Casimir bounds for Mn₇ as a ring of 7 with second-neighbour bonds

All 7 sites are Mn²⁺ (s = 5/2). H = Σ J Sᵢ·Sⱼ over 14 bonds (model values, cm⁻¹):
J = 6 on 1–3, 1–6, 2–4, 2–7, 3–5, 4–6, 5–7
J = 3 on 1–2, 1–7, 2–3, 3–4, 4–5, 5–6, 6–7
Bound E₀, the lowest of its 279,936 energies, by splitting H into solvable pieces.

Bounds are rounded outwards (lower ones down, upper ones up). Gaps, the slack and its shares come from the printed numbers.

If H is a sum of pieces, E₀ is at least the sum of their lowest eigenvalues. S(A) sums the spins on the sites A, so S(A)² = Σ s(s+1) + 2Σ Sᵢ·Sⱼ. Two such spins of sizes a and b, coupled to c (written a ⊗ b → c), have S(A)·S(B) = [c(c+1) − a(a+1) − b(b+1)]/2. Images are under the 14 symmetries generated by (2 7)(3 6)(4 5) and (1 2 3 4 5 6 7).

Minimizing each bond, E₀ ≥ −7×3×(5/2)×(5/2 + 1) − 7×6×(5/2)×(5/2 + 1) = −551.25. That would need S₁·S(2,3,6,7) = −4×8.75 = −35, below its minimum −27.5.

A star is a site with some of its neighbours. A linear program shares the couplings among stars:
  1.5 S₁·S(2,3,6) ≥ −1.5×(5/2)×(15/2 + 1) = −31.875 [14 images]
Pairs in several pieces get their full J: 2×1.5 = 3 on 1–2; 4×1.5 = 6 on 1–3 (and pairs equivalent by symmetry). So E₀ ≥ −14×31.875 = −446.25. No weights do better: ⟨Sᵢ·Sⱼ⟩ = −6.25 on 1–2, 1–7, 2–3, 3–4, 4–5, 5–6, 6–7; −7.5 on 1–3, 1–6, 2–4, 2–7, 3–5, 4–6, 5–7 obeys all such inequalities at this energy. But it makes S(1,2,3)² = 26.25 + 2×(−2×6.25 − 7.5) = −13.75, below its minimum 0.75.

Adding triangles:
  2.25 S₁·S(3,6) ≥ −2.25×(5/2)×(5 + 1) = −33.75; likewise S₂·S(4,7), S₃·S(1,5), S₄·S(2,6), S₅·S(3,7), S₆·S(1,4) and S₇·S(2,5)
  0.75 S(1,2,3)² ≥ 0.75×(1/2)×(3/2) = 0.5625; likewise S(1,2,7)², S(1,6,7)², S(2,3,4)², S(3,4,5)², S(4,5,6)² and S(5,6,7)²
Pairs in several pieces get their full J: 2×1.5 = 3 on 1–2; 2×2.25 + 1.5 = 6 on 1–3 (and pairs equivalent by symmetry). Subtract the squares' s(s+1) terms, 15.75×8.75 = 137.8125. So E₀ ≥ −7×33.75 + 7×0.5625 − 137.8125 = −370.125. Bicliques such as S(1,4)·S(2,3,6) gain nothing.

S(A)², S(B)² and S(A)·S(B) commute, so mixed pieces are solvable too, bonded or not:
  (81/79) S(1…7)² ≥ (81/79)×(1/2)×(3/2) = 243/316
  (156/79) S₁·S(3,6) + (39/79) S(3,6)² is least at 5/2 ⊗ 5 → 5/2: (156/79)×(−15) + (39/79)×30 = −1170/79 [7 images]
  −(120/79) S₁·S(4,5) + (75/158) S(4,5)² is least at 5/2 ⊗ 4 → 13/2: −(120/79)×10 + (75/158)×20 = −450/79 [7 images]
Pairs in several pieces get their full J: 162/79 + 75/79 = 3 on 1–2; 162/79 + 2×156/79 = 6 on 1–3; 162/79 + 78/79 − 2×120/79 = 0 on 1–4 (and pairs equivalent by symmetry). Subtract the squares' s(s+1) terms, (1638/79)×(35/4) = 28665/158. So E₀ ≥ 243/316 − 7×1170/79 − 7×450/79 − 28665/158 = −102447/316.

Any state's mean energy bounds E₀ from above. A collinear state with 2, 3, 6 down frustrates 1–7, 2–3, 4–5, 5–7 and gives −6×37.5 − 4×18.75 + 3×18.75 + 37.5 = −206.25. In a coupled state Sᵢ acts as gᵢS(A) (projection theorem), with g = 1 at first. Joining A to B adds the energy K times the product S(A)·S(B), where K = Σ J gᵢgⱼ over the bonds between them:
  Align S(1,5) to 5: g = 1/2.
  Align S(4,7) to 5: g = 1/2.
  S₂ with S(4,7), 5/2 ⊗ 5 → 5/2: product (8.75 − 8.75 − 30)/2 = −15, K = 2×6×(1/2) = 6, energy −90; g scales by (8.75 − 15)/8.75 = −5/7 and 12/7.
  S(1,5) with S₃, 5 ⊗ 5/2 → 5/2: product (8.75 − 30 − 8.75)/2 = −15, K = 2×6×(1/2) = 6, energy −90; g scales by (30 − 15)/8.75 = 12/7 and −5/7.
  S(1,3,5) with S(2,4,7), 5/2 ⊗ 5/2 → 3: product (12 − 8.75 − 8.75)/2 = −2.75, K = 2×3×(−5/7)×(6/7) + 2×3×(6/7)×(6/7) + 3×(−5/7)×(−5/7) + 6×(6/7)×(6/7) = 327/49, energy −3597/196; g scales by 1/2 and 1/2.
  S(1…5,7) with S₆, 3 ⊗ 5/2 → 1/2: product (0.75 − 12 − 8.75)/2 = −10, K = 2×6×(3/7) + 2×3×(3/7) = 54/7, energy −540/7.
So E₀ ≤ −2×90 − 3597/196 − 540/7 < −275.49, with S = 1/2.

method | certified E₀ | relative gap to −312.51
14 bonds | ≥ −551.25 | 76%
+ 77 stars | ≥ −446.25 | 43%
+ 7 triangles | ≥ −370.13 | 18%
+ 21 bicliques | ≥ −370.13 | 18%
15 pieces as above | ≥ −324.20 | 3.7%
SDP, ⟨O†O⟩ ≥ 0 for O linear in the spins (3 moments, <0.1 s) | ≥ −372.00 | 19%
SDP, O quadratic (27 moments, <0.1 s) | ≥ −316.99 | 1.4%
collinear | ≤ −206.25 | 34%
coupled | ≤ −275.49 | 12%
matrix-product state (54 multiplets kept, S = 1/2, 0.5 s) | ≤ −312.51 | 0

Uncertified ⟨Sᵢ·Sⱼ⟩, averaged over images, in the matrix-product state (coupled state in brackets): −1.52 (−1.52) on 1–2, −6.68 (−5.80) on 1–3. The last split's slack, −312.51 + 324.2 = 11.69, divides among its pieces by how far their means in that state (from unrounded correlations) exceed their minima:
piece | mean | minimum | share with images
(156/79) S₁·S(3,6) + (39/79) S(3,6)² | −13.91 | −1170/79 | 54%
−(120/79) S₁·S(4,5) + (75/158) S(4,5)² | −4.93 | −450/79 | 46%
(81/79) S(1…7)² | 243/316 | 243/316 | 0%